Casimir inequalities for a spin-½ Heisenberg strip with three sites, one hexagon and one octagon per cell

Each cell n ∈ ℤ has spins aₙ, bₙ and cₙ of length ½ (ħ = 1), and

H = Σₙ [aₙ·bₙ + bₙ·aₙ₊₁ + aₙ·cₙ + cₙ·aₙ₊₂].

Bound the ground-state energy per cell, e, in exact rationals by adding angular momenta.

Bounds and percentage ranges are rounded outwards (lower ends down, upper ends up), but a fraction's decimal after ≈ is rounded to the nearest. The gap and percentages come from the printed bounds.

Averaged over n, let x = ⟨aₙ·bₙ + bₙ·aₙ₊₁⟩/2 and y = ⟨aₙ·cₙ + cₙ·aₙ₊₂⟩/2, so that e = 2x + 2y. A block here is two groups of spins, with one coupling inside each and one between them. The pairs in a group of total length A add up to [A(A + 1) − Σs(s + 1)]/2, and groups of lengths A ≥ B have a scalar product in [−B(A + 1), AB]. A block's lowest level, averaged over its images under the lattice's symmetries, is a linear inequality on the means, and a linear program combines these.

Single bonds give x ≥ −3/4 and y ≥ −3/4, so e ≥ −3/2 − 3/2 = −3.

Blocks of three spins:
- a₁·(b₁ + c₁) ≥ −½×(1 + 1), so x + y ≥ −1 (the last optimum had −3/2).
Then e = 2(x + y) ≥ −2. An optimal point is x = −1/2, y = −1/2.

Blocks of four spins:
- a₂·(b₁ + b₂ + c₂) ≥ −½×(3/2 + 1), so 2x + y ≥ −5/4 (was −3/2).
- a₃·(c₁ + b₂ + c₃) ≥ −½×(3/2 + 1), so x + 2y ≥ −5/4 (was −3/2).
Then e = (2/3)(2x + y) + (2/3)(x + 2y) ≥ −5/6 − 5/6 = −5/3 ≈ −1.6667. An optimal point is x = −5/12, y = −5/12.

Blocks of five spins:
- a₃·(c₁ + b₂ + b₃ + c₃) ≥ −½×(2 + 1), so x + y ≥ −3/4 (was −5/6).
Then e = 2(x + y) ≥ −3/2 = −1.5. An optimal point is x = −1/2, y = −1/4. Such blocks of six gain nothing in x and y alone.

All two-group blocks of up to six among nine consecutive spins (ordered a₁, b₁, c₁, a₂, …), with 16 unknowns, stay at −3/2.

From above, take products of blocks in which two groups at full length are coupled to their least total spin. The projection theorem gives the moments, and a bond between blocks has their product. Periods of 1, 2 and 3 cells were searched.
- Single spins, repeated every cell: point a₁ up and b₁, c₁ down. Then x = −1/4 and y = −1/4, so e ≤ −1.
- Pairs: nothing lower was found.
- Up to five spins, repeated every three cells: couple b₁ + b₂ + c₂ (spin 3/2) with a₂ to total spin 1, pointing down, so that, for example, ⟨b₁·a₂⟩ = −5/12, ⟨bᶻ₁⟩ = −5/12 and ⟨aᶻ₂⟩ = 1/4; likewise c₁ + b₃ + c₃ with a₃, pointing down; point a₁ up. Then x = (−2×5/24 − 3×5/12 − 5/48)/6 = −85/288 and y = (−2×5/24 − 3×5/12 − 5/48)/6 = −85/288, so e ≤ −85/72 ≈ −1.1806.

Numerically, locally translation-invariant density matrices on 11 spins certify e ≥ −1.449 (1 s for the best cluster tried), and a matrix-product state of bond dimension 32 certifies e ≤ −1.430 (0.6 s). The gap between the rational bounds −3/2 and −85/72 is 0.319, about 22% of |e| ≈ 1.430. By the numerical bounds, the rational lower bound's own error is 15 to 22% of that gap.

The matrix-product state has x = −0.360 and y = −0.356 (uncertified).

With coupling J on the y bonds, e = 2x + 2Jy. Other blocks then matter too:
- b₁·(a₁ + a₂) ≥ −½×(1 + 1), so x ≥ −1/2.
- c₁·(a₁ + a₃) ≥ −½×(1 + 1), so y ≥ −1/2.

J | optimal x, y | e ≥
0 to 1 | −1/2, −1/4 | −1 − (1/2)J
1 to 4 | −1/4, −1/2 | −1/2 − J